The one-dimensional exponential model of C⁴⁺

Two electrons on a continuous line repel by w(r) = exp(−r/2), in atomic units. A nucleus of charge 6 attracts each with v(x) = −6 exp(−|x|/2). E is the lowest singlet, and E′ the lowest triplet.

Bounds, including those on v and orbital energies, are rounded outwards (lower ones down, upper ones up). Gaps come from the printed numbers.

Cutting the line at ±6 with Neumann conditions can only lower E, and v ≥ −0.299 outside. With one or two electrons out there, their repulsion dropped and the rest bounded as below, the energy is at least −4.485 − 0.299 = −4.784 or −2 × 0.299 = −0.598. So a lower bound for |x| < 6 holds on the whole line, up to −4.784.

At the nucleus, v(0) = −6. Inside the cuts, orbitals 1 to 3 have energies of at least −4.485, −2.789, −1.892. Dropping w gives E ≥ −2 × 4.485 = −8.970.

A preliminary trial state gives E ≤ −8.21. Bazley's inequality w ≥ P[P(w + c)⁻¹P]⁻¹P − c holds for any projection P and shift c > 0. If P keeps the orbital products with energy under the cutoff −8.21 + c, all others stay at or above −8.21, and a finite matrix gives the bound. For the orbitals (1,1) alone, ⟨w⟩ ≈ 0.760 would become 1/0.4447 − 1.5 ≈ 0.749 at c = 1.5. The cutoff −6.71 keeps (1,1) and (1,2), where 1/(w + 1.5) ≈ [[0.445, 0], [0, 0.460]]. From unrounded entries and orbital energies, H becomes [[−8.2191, 0], [0, −6.6003]], which gives −8.220. The best trial state's main configurations in the first eight orbitals have these uncertified weights.
orbitals | energy | in that matrix's lowest state | in the best trial state
(1,1) | −2 × 4.485 = −8.970 | 1.0000 | 0.9975
(1,3) | −4.485 − 1.892 = −6.377 | left out | 0.0015
(2,2) | −2 × 2.789 = −5.578 | left out | 0.0007
all others | – | under 0.0005 | 0.0003

Rayleigh–Ritz with walls at ±6 gives upper bounds, and gaps are relative to w's effect, 0.755.
c | cutoff | Neumann states | lower | upper | gap | time
1.5 | −6.71 | 2 | −8.220 | −8.207 | 1.7% | 40 ms
3 | −5.21 | 6 | −8.2158 | −8.2136 | 0.29% | 40 ms
5 | −3.21 | 16 | −8.21506 | −8.21423 | 0.11% | 30 ms
10 | 1.79 | 74 | −8.21481 | −8.21464 | 0.023% | 30 ms
30 | 21.79 | 315 | −8.214752 | −8.214739 | 0.0017% | 0.13 s
So −8.214752 ≤ E ≤ −8.214739. Removing one electron leaves C⁵⁺ in [−4.48401, −4.48400], costing 3.730729 to 3.730752.

The same method encloses the other state.
state | bound without w (inside the cuts) | main orbitals and weight | lower | upper | minus E
lowest triplet | −7.274 | (1,2), over 99% | −6.7512861 | −6.7512829 | [1.4634529, 1.4634691]

Heavier nuclei give:
nuclear charge | E | E′ − E
7 | [−9.85658, −9.85655] | [1.68171, 1.68175]
8 | [−11.51590, −11.51588] | [1.89011, 1.89014]
10 | [−14.87567, −14.87564] | [2.28333, 2.28338]